The C1–C4 spin correlation in 2-azabutadiene from energy bounds alone

2-Azabutadiene, C₃H₅N, is the planar all-trans zigzag CH₂–N–CH–CH₂, numbered 1 to 4 in that order. Its chain bonds lie in the yz plane at ±30° to +y, with the even atoms towards +z, and all its angles are 120°. It has C1–N2 = 1.27, N2–C3 = 1.39, C3–C4 = 1.34 and C–H = 1.09 Å. Ĥ is the Coulomb Hamiltonian of 4 π electrons (26 more are frozen) in 4 orbitals: π₁² π₂² of Hartree–Fock (RHF) in cc-pVDZ, and the 2 virtual π combinations closest to the STO-3G space. Its rounded integrals define a finite-basis problem, not the continuum one. Energies are in mEh, with totals counted from E(RHF) = −170.925 Eh. The Fock levels are π₁ −501 (45% on N2), π₂ −339 (42% on C4), π₃ 204 (40% on C1) and π₄ 364 (37% on C3). Percentages are uncertified weights of orbitals on atoms and, below, of vectors in excitations i → a of the RHF determinant (only the largest are listed).

ψ is the lowest of 20 ¹A′ states (in Cs), and A is the C1–C4 spin correlation, the scalar product of the π spins on the two atoms. Operators are projected on these states. Atomic orbitals are the valence STO-3G functions, projected on the active orbitals and Löwdin-orthogonalized. Enclose ⟨A⟩ in ψ from the concavity of the lowest energy of Ĥ + λA, using a sharp floor under the second level and these trial states, found anew at each λ in fixed orbitals: Ritz vectors in the Hartree–Fock determinant's Krylov spaces. Bounds are rounded outwards. Widths are taken from the printed bounds; other table entries, intermediate steps and diagnostics use unrounded values.

As exceptions, the worked example's bounds on ⟨A⟩, its δ, each λ* and ratios quoted in the text come from the printed numbers. The Ritz bound U is rounded up, and Temple's L down.

The RHF value is −0.0386. A's spectrum lies between A₋ = −0.75 and A₊ = 0.25. With ψ as a trial state, the lowest ¹A′ level of Ĥ + λ(A + 0.04) obeys E₀(λ) ≤ E₀(0) + λ(⟨A⟩ + 0.04). So ⟨A⟩ is enclosed by a Ritz bound U ≥ E₀(0) and Temple's L = E − σ²/(β − E) ≤ E₀(±λ), where E and σ are a trial state's mean energy and spread. β is the second level (at λ = 0, 22% π₂² → π₃²) rounded down, and is proved by an untimed Cholesky factorization after lifting the lowest state. λ is in mEh.

Krylov 4 (4 functions) has U = −55.099. At λ = 20, L = −56.0598 − 8.2744²/(279 + 56.0598) ≈ −56.265, so ⟨A⟩ ≥ −0.04 + (−56.265 + 55.099)/20 ≈ −0.099. At λ = −20, L = −54.3899 − 5.8800²/(294 + 54.3899) ≈ −54.490, so ⟨A⟩ ≤ −0.04 + (−55.099 + 54.490)/20 ≈ −0.070.
λ | E | σ | β | L | ⟨A⟩
−100 | −53.782 | 8.29 | 321 | −53.966 | ≤ −0.051
−50 | −53.762 | 5.85 | 304 | −53.858 | ≤ −0.064
−20 | −54.390 | 5.88 | 294 | −54.490 | ≤ −0.070
−10 | −54.714 | 6.26 | 290 | −54.828 | ≤ −0.067
−5 | −54.899 | 6.51 | 288 | −55.023 | ≤ −0.055
0 | −55.099 | 6.80 | 287 | −55.235 | –
5 | −55.315 | 7.12 | 285 | −55.465 | ≥ −0.114
10 | −55.547 | 7.48 | 283 | −55.713 | ≥ −0.102
20 | −56.060 | 8.27 | 279 | −56.265 | ≥ −0.099
50 | −58.014 | 11.1 | 269 | −58.392 | ≥ −0.106
100 | −62.823 | 16.4 | 252 | −63.674 | ≥ −0.126

Summed over excited states, the uncertified curvature −E₀″(0) is χ = 2×0.320²/342 (22% π₂² → π₃²) + 2×0.0935²/420 (78% π₂ → π₃) + 2×0.101²/601 (28% π₂ → π₄) + … ≈ 0.000680. If the uncertainty δ = U − L(0) = 0.136 and χ stayed constant, ±λ would give a width of 2δ/λ + χλ, which is least, 0.027, at λ* = √(0.272/0.000680) ≈ 20. Of the actual 0.029, rounding aside, about 49% comes from curvature, 27% from the errors of L and the rest from the error of U. Upper bounds E cannot replace L: doing so at λ = ±2 would claim [−0.0822, −0.0810], and miss the true −0.0834.

For each trial space, trying round λ in a range set by λ*, the excitation gap and A's spread, and with the width in units of 0.0448, the distance from RHF's −0.0386 to the uncertified true −0.0834:
trial | dimension | ms each | δ | λ* | best λ tried | lower | upper | width
RHF | 1 | <0.1 | 140 | 640 | 500, −1000 | A₋ | 0.3 | 23
Krylov 2 | 2 | <0.1 | 14 | 200 | ±200 | −0.28 | 0.04 | 7.1
Krylov 4 | 4 | 0.1 | 0.14 | 20 | ±20 | −0.099 | −0.070 | 0.65
Krylov 6 | 6 | 0.2 | 0.0067 | 4.4 | ±5 | −0.0867 | −0.0805 | 0.14
Krylov 8 | 8 | 0.2 | 4.8×10⁻⁵ | 0.38 | ±0.5 | −0.08366 | −0.08312 | 0.012

From Krylov 4 to Krylov 8, δ shrinks 2900-fold and the width 54-fold. The RHF value, −0.038614, is first excluded by Krylov 4, and Krylov 8 proves that correlation in this space lowers ⟨A⟩ by 0.04450 to 0.04505. ⟨A⟩ is negative, as Krylov 4 is the first to prove.

Varying N2–C3, with new orbitals but λ kept near its best value above, Krylov 8 gives:
N2–C3 | RHF value | β − U | δ | λ | lower | upper
1.20 Å | −0.077 | 314 | 0.00016 | ±0.5 | −0.1744 | −0.1732
1.39 Å | −0.039 | 342 | 4.8×10⁻⁵ | ±0.5 | −0.08366 | −0.08312
1.50 Å | −0.026 | 362 | 2.6×10⁻⁵ | ±0.2 | −0.05400 | −0.05361
1.70 Å | −0.012 | 393 | 6.3×10⁻⁶ | ±0.2 | −0.02436 | −0.02419

So ⟨A⟩ rises at each step from 1.20 Å to 1.70 Å.